Lattice gas on the Cairo pentagonal lattice, with a hard core, V₄, V₅, V₆, ε_A and ε_B

The infinite Cairo pentagonal lattice has sites (0,0), (4,4) of type A and (1,−3), (−3,−1), (3,1), (−1,3) of type B, repeated with periods (8,0) and (0,8), with metric R² = x² + y². Each site has an occupation n = 0 or 1, and H = Σ V nᵢnⱼ, counting each pair once, with couplings labelled by symmetry class. No two particles may form a pair of class 1, 2 or 3. A particle also costs ε_A on type A and ε_B on type B.

class | R² | example | pairs per site
1 | 8 | (5,−1) to (3,1), B–B | 1/3
2 | 10 | (0,0) to (3,1), A–B | 4/3
3 | 20 | (3,1) to (−1,3), B–B | 4/3
4 | 26 | (0,0) to (1,5), A–B | 4/3
5 | 32 | (0,0) to (4,4), A–A | 2/3
6 | 40 | (−3,−1) to (3,1), B–B | 2/3

Bound the least energy per site E₀ at each density θ from 0 to close packing, for (V₄, V₅, V₆, ε_A, ε_B) = (20, 9, 16, 12, 0), (5, 4, 3, 0, 0), (3, 1, −1, 1, 0) and (5, 4, 3, 0, 2).

With spatial averages θ = ⟨n⟩ and P = ⟨nᵢnⱼ⟩, the energy per site is E = (4/3)V₄P₄ + (2/3)V₅P₅ + (2/3)V₆P₆ + (1/3)ε_A θ_A + (2/3)ε_B θ_B. An inequality that holds in every state of a small cluster can be averaged over all the cluster's symmetry images. That makes it a linear constraint on these moments in any configuration, periodic or not. Below, a, b, c, … are the values on a cluster's sites, in order, and brackets give the classes of their pairs. Coexisting domains of two structures attain the chord between their points (θ, E). Kanamori's method proves a chord to be E₀ by writing E minus the chord as a sum of nonnegative terms. Overall θ = (θ_A + 2θ_B)/3.

For (20, 9, 16, 12, 0), E = 4θ_A + (80/3)P₄ + 6P₅ + (32/3)P₆. A search of periodic cells suggests these structures, with moments (θ_A, θ_B, P₄, P₅, P₆):
I: the empty lattice; (0, 0, 0, 0, 0); θ = 0, E = 0
II: particles only where x ≡ 5 mod 8 (6-site cell); (0, 1/4, 0, 0, 0); θ = 1/6, E = 0
III: particles only where y ≡ 0, 7, 13 mod 20 (30-site cell); (1/5, 1/5, 0, 0, 0); θ = 1/5, E = 4/5
IV: particles only where y ≡ 1 mod 6 (18-site cell); (0, 1/3, 0, 0, 1/6); θ = 2/9, E = 16/9
V: particles on type A and vacancies on type B; (1, 0, 0, 1, 0); θ = 1/3, E = 10

Chord I–II is exact, as E = 4θ_A + (80/3)P₄ + 6P₅ + (32/3)P₆ ≥ 0.
On the centred square a (1,−3), b (−3,−1), c (0,0), d (3,1), e (−1,3) [types BBABB; ab, ac, ad, bc, be, cd, ce, de excluded; ae, bd in class 6], the integer N = a+b+c+d+e has ⟨N⟩ = θ_A + 4θ_B and ⟨N²⟩ = θ_A + 4θ_B + 4P₆, so (N−1)(N−2) ≥ 0 gives L₁ = 1 − θ_A − 4θ_B + 2P₆ ≥ 0.
Chord II–III is exact, as E − (24θ − 4) = 4L₁ + (80/3)P₄ + 6P₅ + (8/3)P₆ ≥ 0.
On the 5-site cluster a (0,0), b (3,1), c (−1,3), d (4,4), e (1,5) [types ABBAB; ab, ac, bc, bd, be, ce, de excluded; ae, cd in 4; ad in 5], N = a+b+c+d+e has ⟨N⟩ = 2θ_A + 3θ_B and ⟨N²⟩ = 2θ_A + 3θ_B + 4P₄ + 2P₅, so (N−1)(N−2) ≥ 0 gives L₂ = 1 − 2θ_A − 3θ_B + 2P₄ + P₅ ≥ 0.
Chord III–IV is exact, as E − (44θ − 8) = (16/3)L₁ + (8/3)L₂ + (64/3)P₄ + (10/3)P₅ ≥ 0.
On (0,0), (4,4) [types AA; in class 5], L₃ = ⟨b(1−a)⟩ = θ_A − P₅ ≥ 0.
Chord IV–V is exact, as E − (74θ − 44/3) = (16/3)L₁ + (28/3)L₂ + (10/3)L₃ + 8P₄ ≥ 0.
On (−3,−1), (3,1) [types BB; in class 6], L₄ = ⟨a(1−b)⟩ = θ_B − P₆ ≥ 0.
Also 1/3 − θ = (1/3)L₁ + (2/3)L₄, so V is close-packed.

So at chemical potential μ the ground state has θ = 1/6 for 0 < μ < 24, θ = 1/5 for 24 < μ < 44 and θ = 2/9 for 44 < μ < 74. A linear program at fixed θ also bounds E₀, starting from the range that the one-site moments leave each term alone (Fréchet's inequalities). The table gives its bound at the θ of II, III, IV and V as larger clusters are admitted, and the worst gap there, relative to |E| = 10 of V.

θ | 1/6 | 1/5 | 2/9 | 1/3 | gap
each term alone (Fréchet) | 0 | 0 | 0 | 0 | 100%
plus L on ≤ 5 sites | 0 | 4/5 | 16/9 | 10 | 0

For (5, 4, 3, 0, 0), E = (20/3)P₄ + (8/3)P₅ + 2P₆. The candidates are:
I: θ = 0, E = 0
III: θ = 1/5, E = 0
IV: θ = 2/9, E = 1/3
V: θ = 1/3, E = 8/3

Chord I–III is exact, as E = (20/3)P₄ + (8/3)P₅ + 2P₆ ≥ 0.
Chord III–IV is exact, as E − (15θ − 3) = L₁ + 2L₂ + (8/3)P₄ + (2/3)P₅ ≥ 0.
Chord IV–V is exact, as E − (21θ − 13/3) = L₁ + (10/3)L₂ + (2/3)L₃ ≥ 0.
So θ = 1/5 for 0 < μ < 15 and θ = 2/9 for 15 < μ < 21. At θ = 1/3 the linear program's bound, with Fréchet's inequalities always kept, drops from 8/3 to 28/15 without L₁ and 1/2 without L₂. No other single L matters there.

For (3, 1, −1, 1, 0), E = (1/3)θ_A + 4P₄ + (2/3)P₅ − (2/3)P₆. The candidates are:
I: θ = 0, E = 0
VI: particles only where x + y ≡ 2, 14 mod 16 (12-site cell); (0, 1/4, 0, 0, 1/4); θ = 1/6, E = −1/6
IV: θ = 2/9, E = −1/9
V: θ = 1/3, E = 1

Chord I–VI is exact, as E + θ = (2/3)L₄ + (2/3)θ_A + 4P₄ + (2/3)P₅ ≥ 0.
On a (1,−3), b (0,0), c (−5,1), d (3,1), e (−1,3), f (1,5) [types BABBBB; ab, ad, bd, be, ce, de, df, ef excluded; bc, bf in 4; ae in 6; ac, cf in a further class 7, with R² = 52; af, cd in a further class 9, with R² = 64], N = b+c+d+2e+f−a has ⟨N⟩ = θ_A + 4θ_B and ⟨N²⟩ = θ_A + 8θ_B + 4P₄ − 4P₆, so (N−1)(N−2) ≥ 0 gives L₅ = 1 − θ_A − 2θ_B + 2P₄ − 2P₆ ≥ 0.
Chord VI–IV is exact, as E − (θ − 1/3) = (1/3)L₅ + (1/3)θ_A + (10/3)P₄ + (2/3)P₅ ≥ 0.
Chord IV–V is exact, as E − (10θ − 7/3) = (2/3)L₁ + (2/3)L₂ + L₅ + (2/3)P₄ ≥ 0.
So θ = 1/6 for −1 < μ < 1 and θ = 2/9 for 1 < μ < 10. At θ = 1/3 the linear program's bound drops from 1 to 13/15 without L₁ and 11/15 without L₅. No other single L matters there.

For (5, 4, 3, 0, 2), E = (4/3)θ_B + (20/3)P₄ + (8/3)P₅ + 2P₆. The candidates are:
I: θ = 0, E = 0
VII: particles only where x ≡ 4 mod 8 (6-site cell); (1/2, 0, 0, 0, 0); θ = 1/6, E = 0
III: θ = 1/5, E = 4/15
V: θ = 1/3, E = 8/3

Chord I–VII is exact, as E = (4/3)θ_B + (20/3)P₄ + (8/3)P₅ + 2P₆ ≥ 0.
Chord VII–III is exact, as E − (8θ − 4/3) = (4/3)L₂ + 4P₄ + (4/3)P₅ + 2P₆ ≥ 0.
Chord III–V is exact, as E − (18θ − 10/3) = (2/3)L₁ + (8/3)L₂ + (4/3)P₄ + (2/3)P₆ ≥ 0.
So θ = 1/6 for 0 < μ < 8 and θ = 1/5 for 8 < μ < 18. At θ = 1/3 the linear program's bound drops from 8/3 to 12/5 without L₁ and 5/2 without L₂. No other single L matters there.

The searches whose results were kept took 0.01 s, with candidate clusters and inequalities already listed.